The first gap of a non-separable three-dimensional optical lattice, without searching the zone

An atom in the infinite continuum has H = −(∂x² + 2∂y² + ∂z²) + V, of period 2π in each coordinate, with

V = −1.5 C₁ − 2 C₂ − 1.5 C₃ + C₄ + 3 C₅ − C₆ + 2 C₇ − 1.5 C₈
C₁ = cos x
C₂ = cos y
C₃ = cos z
C₄ = cos x cos y
C₅ = cos y cos z
C₆ = cos x cos y cos z
C₇ = cos y cos 2z
C₈ = cos x cos y cos 2z

All quantities are dimensionless, and Eₙ(k) is the nth Bloch level. Bound Δ = min E₂(k) − max E₁(k).

Bounds are rounded outwards (lower ones down, upper ones up). Percentages and bounds on Δ come from the printed numbers.

First compare with separable potentials. For factors in [−1, 1], a product falls short of 1 by at most the sum of their shortfalls, and is at most the mean of their squares. Both bounds are exact at the origin:

−1 + cos x + cos y ≤ C₄ ≤ 1/2 + (1/4) cos 2x + (1/4) cos 2y
−1 + cos y + cos z ≤ C₅ ≤ 1/2 + (1/4) cos 2y + (1/4) cos 2z
−2 + cos x + cos y + cos z ≤ C₆ ≤ 1/2 + (1/6) cos 2x + (1/6) cos 2y + (1/6) cos 2z
−1 + cos y + cos 2z ≤ C₇ ≤ 1/2 + (1/4) cos 2y + (1/4) cos 4z
−2 + cos x + cos y + cos 2z ≤ C₈ ≤ 1/2 + (1/6) cos 2x + (1/6) cos 2y + (1/6) cos 4z
V ≥ V₋ = −7.25 − 0.5 cos x − (5/12) cos 2x + 4 cos y − (5/12) cos 2y + 1.5 cos z + (11/6) cos 2z − 0.25 cos 4z
V ≤ V₊ = 8 − 4 cos x + 0.25 cos 2x − 4.5 cos y + 1.5 cos 2y − 2.5 cos z − 0.75 cos 2z + 0.5 cos 4z

Their bands are sums of one-dimensional bands, whose edges are periodic or antiperiodic levels. Leaving out the constants:

axis | V₋: band 1 starts above | V₋: band 2 starts above | V₊: band 1 ends below
x | −0.168 | 0.490 | −2.539
y | −2.283 | 1.308 | −2.096
z | −0.687 | −0.218 | −1.742

So E₁ ≤ 8 − 2.539 − 2.096 − 1.742 = 1.623 and, exciting along z, E₂ ≥ −7.25 − 0.168 − 2.283 − 0.218 = −9.919. These bounds overlap, so they don't decide whether there is a gap.

Next put walls at x, y, z = ±π. Every Bloch state is allowed by free (Neumann) walls, and every state within hard (Dirichlet) walls obeys any Bloch condition. So at all k, E₂ is at least the second free level N₂, and E₁ at most the first hard level D₁. The box's states separate by parity. Term by term V ≥ −(1.5×1 + 2×1 + 1.5×1 + 1×1 + 3×1 + 1×1 + 2×1 + 1.5×1) = −13.5, and subdividing the cell proves V ≥ v = −5.23.

The factor cosⁿ(x/2) vanishes on the walls, and has ⟨−∂x²⟩ = n²/(8n − 4) and ⟨cos hx⟩ = n!²/[(n − h)!(n + h)!]. The product with n = 2, 1 and 1 has kinetic energy 1/3 + 1/2 + 1/4, and ⟨C₁⟩ = 2/3, ⟨C₂⟩ = 1/2, ⟨C₃⟩ = 1/2, ⟨C₄⟩ = 1/3, ⟨C₅⟩ = 1/4, ⟨C₆⟩ = 1/6, ⟨C₇⟩ = 0 and ⟨C₈⟩ = 0. So D₁ ≤ −0.750.

N₂ is the least of the second all-even free level and the other parities' lowest ones.

In large bases of sines and cosines, Ritz's method and a Schur complement, with V ≥ −5.23 on the omitted functions, give:

walls | first function | its energy | lowest level | second level
free | 1 | 0 | [−1.733, −1.732] | [−0.809, −0.808]
free | sin(z/2) | 1 | [−1.045, −1.044] | –
free | sin(y/2) | 1.5 | [−1.431, −1.430] | –
free | sin(x/2) | 1 | [−0.885, −0.884] | –
free | sin(y/2) sin(z/2) | 3.25 | [0.843, 0.844] | –
free | sin(x/2) sin(z/2) | 2 | [−0.644, −0.643] | –
free | sin(x/2) sin(y/2) | 2.75 | [−0.419, −0.418] | –
free | sin(x/2) sin(y/2) sin(z/2) | 4.625 | [2.256, 2.257] | –
hard | cos(x/2) cos(y/2) cos(z/2) | −0.625 | [−0.926, −0.925] | –

So N₂ ≥ −1.431, from the sin(y/2) level, D₁ ≤ −0.925, and Δ ≥ −0.506. Conversely, E₂ ≤ −1.218 at k = (0, 1/2, 0) and E₁ ≥ −1.401 at (1/2, 1/2, 1/2), so Δ ≤ 0.183. Here the bound on D₁ is 0.476 above that on E₁ and the bound on N₂ is 0.213 below that on E₂. Smaller bases, with at least one function for each level, fall short of that upper bound on Δ as follows.

kinetic energy up to | free functions | N₂ ≥ | D₁ ≤ | Δ ≥ | relative shortfall | time
1 | 10 | −4.89 | −0.62 | −4.27 | 2433% | 34 ms
2.5 | 26 | −3.40 | −0.62 | −2.78 | 1619% | 0.1 s
5 | 59 | −1.85 | −0.78 | −1.07 | 685% | 48 ms
10 | 138 | −1.44 | −0.91 | −0.53 | 390% | 33 ms
20 | 343 | −1.44 | −0.92 | −0.52 | 384% | 47 ms

Moving one pair of walls to 0 and 2π gives N₂ ≥ −1.696 and D₁ ≤ −0.422 for x; N₂ ≥ −1.219 and D₁ ≤ −1.4 for y; N₂ ≥ −1.697 and D₁ ≤ −0.839 for z. The best of these proves Δ ≥ 0.181.